Three strictly correlated electrons in a dot of 11 squares

In the continuous plane, the density ρ is constant on unit squares, listed with their lowest corners: A (2,0) 0.25, B (0,1) 0.35, C (1,1) 0.4, D (2,1) 0.35, E (0,2) 0.25, F (1,2) 0.2, G (1,3) 0.1, H (2,3) 0.1, J (1,4) 0.3, K (2,4) 0.35, L (1,5) 0.35. Pairs at distance d repel with w = 1/d. V is the least mean repulsion of any plan, a joint distribution of the 3 positions with density ρ.

Bounds on V are rounded outwards (lower ones down, upper ones up). Gaps come from the printed numbers.

With ∫rρ = (4.95, 8.45) and ∫r²ρ = 41.80, the mean d² of a pair is at most about (41.80 − 95.91/3) = 9.83, which would need a fixed centre of mass. As w is falling and convex in d², V ≥ 0.956.

A plan on cell centres becomes a continuous one, with the same distances, when all particles slide together across their cells. This one gives V ≤ 1.162:
probability | cells | d² | repulsion, rounded
0.05 | AEK | 8, 16, 8 | 0.354 + 0.250 + 0.354 = 0.958
0.05 | AFK | 5, 16, 5 | 0.447 + 0.250 + 0.447 = 1.144
0.15 | AFL | 5, 26, 9 | 0.447 + 0.196 + 0.333 = 0.976
0.3 | BDJ | 4, 10, 10 | 0.500 + 0.316 + 0.316 = 1.132
0.05 | BDK | 4, 13, 9 | 0.500 + 0.277 + 0.333 = 1.110
0.2 | CEK | 2, 10, 8 | 0.707 + 0.316 + 0.354 = 1.377
0.1 | CGL | 4, 16, 4 | 0.500 + 0.250 + 0.500 = 1.250
0.1 | CHL | 5, 16, 5 | 0.447 + 0.250 + 0.447 = 1.144

For a lower bound, take any plan and round each coordinate up or down at random, independently and without bias, to a mesh of spacing h. That adds a variance of h²/6 on average, so if w″ ≤ κ the repulsion rises by at most κh²/6 for each pair and axis, or κh² in all. Lowering 1/d to (3c² − d²)/(2c³) for d < c makes κ = 2/c³. Whatever the plan, each cell's weight goes equally to its corners, giving node occupations m. So for any potential u on the nodes, the rounded plan costs at least the mesh bound, Σmu + min(repulsion − Σu), minimized over all their configurations. For h = 1 and c = 2.7, with an optimal u rounded:
y = 0, x = 2, 3: m = 0.0625, 0.0625; u = 0.066, 0.02
y = 1, x = 0, 1, 2, 3: m = 0.0875, 0.1875, 0.25, 0.15; u = 0.117, 0.207, 0.226, 0.136
y = 2, x = 0, 1, 2, 3: m = 0.15, 0.3, 0.2375, 0.0875; u = 0.176, 0.321, 0.335, 0.201
y = 3, x = 0, 1, 2, 3: m = 0.0625, 0.1375, 0.1, 0.025; u = 0.18, 0.331, 0.371, 0.231
y = 4, x = 1, 2, 3: m = 0.1, 0.2125, 0.1125; u = 0.277, 0.307, 0.214
y = 5, x = 1, 2, 3: m = 0.1625, 0.25, 0.0875; u = 0.152, 0.157, 0.101
y = 6, x = 1, 2: m = 0.0875, 0.0875; u = 0, 0
Rounded down, Σmu is 0.6406 and the minimum is 0.3660, with particles at (2, 1), (0, 3) and (3, 4).

Finer meshes, with upper bounds from sliding plans across cells of side h (the best of which stands for V in gap/V), give
h | nodes | c | mesh bound | κh², rounded up | V ≥ | V ≤ | gap/V | time
1 | 22 | 2.7 | 1.006 | 0.102 | 0.904 | 1.162 | 24% | 0.03 s
1/2 | 65 | 2.3 | 1.063 | 0.042 | 1.021 | 1.114 | 8.5% | 0.09 s
1/3 | 130 | 2.2 | 1.074 | 0.021 | 1.053 | 1.102 | 4.5% | 0.4 s
1/4 | 217 | 2.1 | 1.0816 | 0.0135 | 1.0681 | 1.0982 | 2.7% | 1 s
1/6 | 457 | 2.1 | 1.0833 | 0.0060 | 1.0773 | 1.0956 | 1.7% | 12 s

Averages over the finest plan (uncertified):
one electron in | the others' centre | nearest neighbour
A, around (2.5, 0.5) | (1.5, 3.5) | 2.3
B, around (0.5, 1.5) | (2.0, 3.2) | 2.1
C, around (1.5, 1.5) | (1.7, 3.9) | 2.2
D, around (2.5, 1.5) | (1.2, 3.2) | 2.2
E, around (0.5, 2.5) | (2.3, 2.9) | 2.1
F, around (1.5, 2.5) | (1.7, 3.0) | 2.1
G, around (1.5, 3.5) | (1.7, 3.2) | 2.2
H, around (2.5, 3.5) | (1.2, 3.5) | 2.4
J, around (1.5, 4.5) | (1.7, 1.5) | 2.8
K, around (2.5, 4.5) | (1.3, 1.9) | 2.8
L, around (1.5, 5.5) | (1.6, 2.1) | 2.7